Ground-state energy of soft matter in 8 dimensions with the harmonic contact repulsion max(0, 1 − r/1.7)²

Identical classical particles lie in 8 dimensions at mean density 1, with the pair energy v(r) = max(0, 1 − r/1.7)². They may coincide. Bound e₀, the infimum of the energy per particle e over all periodic configurations, with any cell and any number of particles in it.

Bounds are rounded outwards (lower ones down, upper ones up) after allowing for numerical error, which can move even a round value. Unless stated otherwise, gaps come from the printed bounds.

Poisson summation gives, for any smooth and rapidly falling radial h,
e = [ĥ(0) − h(0)]/2 + ½ Σ n (v − h)(r) + ½ Σ m ĥ(k),
where n is the mean number of partners at distance r, m ≥ 0 is the Bragg intensity at |k| > 0 (1 for each reciprocal vector of a lattice), and transforms use exp(−2πik·x). The first term is Cohn and Kumar's bound if h ≤ v and ĥ ≥ 0. Numerically v̂(0) = 6.292, and v̂ dips to −0.016 at k = 1.10, so h = v isn't allowed. The E₈ crystal has its first Bragg shell at 1.414, and putting that at the dip would take (1.414/1.10)⁸ = 7.5 particles per site.

The best trial crystal from a wider scan, and four of its rivals, with each pair on a site costing v(0) = 1. Both v and e use the unrounded r, and e covers all shells, with the tail bounded.
crystal | per site | first three r (n) on other sites | v(r) | e, at most
E₈ | 4 | 1.682 (960), 2.378 (8640), 2.913 (26880) | 0.000115, 0, 0 | 1.556
E₈ | 3 | 1.622 (720), 2.294 (6480), 2.81 (20160) | 0.00208, 0, 0 | 1.751
D₈* | 2 | 1.189 (32), 1.682 (736), 2.06 (896) | 0.0903, 0.000115, 0 | 1.987
E₈ | 5 | 1.729 (1200), 2.446 (10800), 2.995 (33600) | 0, 0, 0 | 2.001
A₈* | 1 | 1.082 (18), 1.431 (72), 1.622 (240) | 0.132, 0.0251, 0.00208 | 2.35
Thick alternating slabs of two crystals do better: E₈ with 4 per site (volume 0.97 per particle, e ≤ 1.601) and E₈ with 3 per site (volume 1.2 per particle, e ≤ 1.202). The lever rule gives them 20/23 and 3/23 of the particles, so e₀ ≤ 1.549.

A certificate of degree 3. With x = 0.8πr² and y = πk²/0.8, the transform takes x, x², x³ times e⁻ˣ to 4 − y, 20 − 10y + y², 120 − 90y + 18y² − y³ times 0.8^(−4) e⁻ʸ. So
h = (0.841 − 0.019x + 0.146x² − 0.0222x³) e⁻ˣ has
ĥ = 0.8^(−4) (1.021 + 0.557y − 0.2536y² + 0.0222y³) e⁻ʸ.
Interval arithmetic proves h ≤ v and ĥ ≥ 0. It's nearly tight at r = 0.3 (v = 0.6782, h = 0.6731), r = 1.69 (v = 3.460×10⁻⁵, h = 1.257×10⁻⁵) and k = 1.27 (ĥ = 7.0×10⁻⁵). With ĥ(0) = 2.4927 it gives e₀ ≥ 0.82.

Higher degrees, verified in the same way, with the best of five widths. Gaps are relative to the upper bound. The shells (uncertified) are the first with a weight over 0.001 in the relaxed optimum, the cheapest n, m ≥ 0 that obey Poisson's formula to that degree. No configuration need have them.
degree | x/πr² | r (n) | k (m) | lower bound | gap | seconds (for that width)
3 | 0.8 | 0.304 (2.42), 1.686 (1102) | 1.268 (305) | 0.853 | 45% | 0.04
7 | 0.8 | 0.324 (3.35), 1.679 (961), 2.435 (12770) | 1.197 (217), 1.762 (2369) | 1.167 | 25% | 0.06
15 | 0.8 | 0.368 (3.77), 1.676 (913), 2.34 (7141) | 1.179 (192), 1.704 (1510) | 1.247 | 19% | 0.07
27 | 1 | 0.369 (3.79), 1.676 (911), 2.334 (6760) | 1.179 (191), 1.701 (1476) | 1.252 | 19% | 0.1
41 | 1.5 | 0.368 (3.79), 1.676 (911), 2.333 (6748) | 1.179 (191), 1.701 (1476) | 1.252 | 19% | 0.2
So 1.252 ≤ e₀ ≤ 1.549.

The gap, from unrounded values, shell by shell in the best trial state (within a slab, m is multiplied by its density):
crystal, per site | shell | n or m | share of gap
E₈, 4 | r = 0 | 3 | 79.4%
E₈, 4 | r = 1.675 | 960 | under 0.1%
E₈, 4 | k = 1.194 | 247 | 1.7%
E₈, 4 | k = 1.688 | 2227 | 0.3%
E₈, 3 | r = 0 | 2 | 7.9%
E₈, 3 | r = 1.66 | 720 | 1.0%
E₈, 3 | k = 1.205 | 200 | 0.6%
E₈, 3 | k = 1.704 | 1800 | under 0.1%
The density difference between the slabs, which is intensity near k = 0, supplies 2.9%. Farther shells supply 6.2%.

The last h also proves e₀ ≥ 1.6619ρ − 0.4099 at every density ρ. If no two particles are closer than r₀, h ≤ v is only needed beyond it, and degree 41 gives no gain for r₀ = 0.3, e ≥ 1.288 for r₀ = 0.5 and e ≥ 1.479 for r₀ = 0.7. That isn't enough to prove that particles must cluster.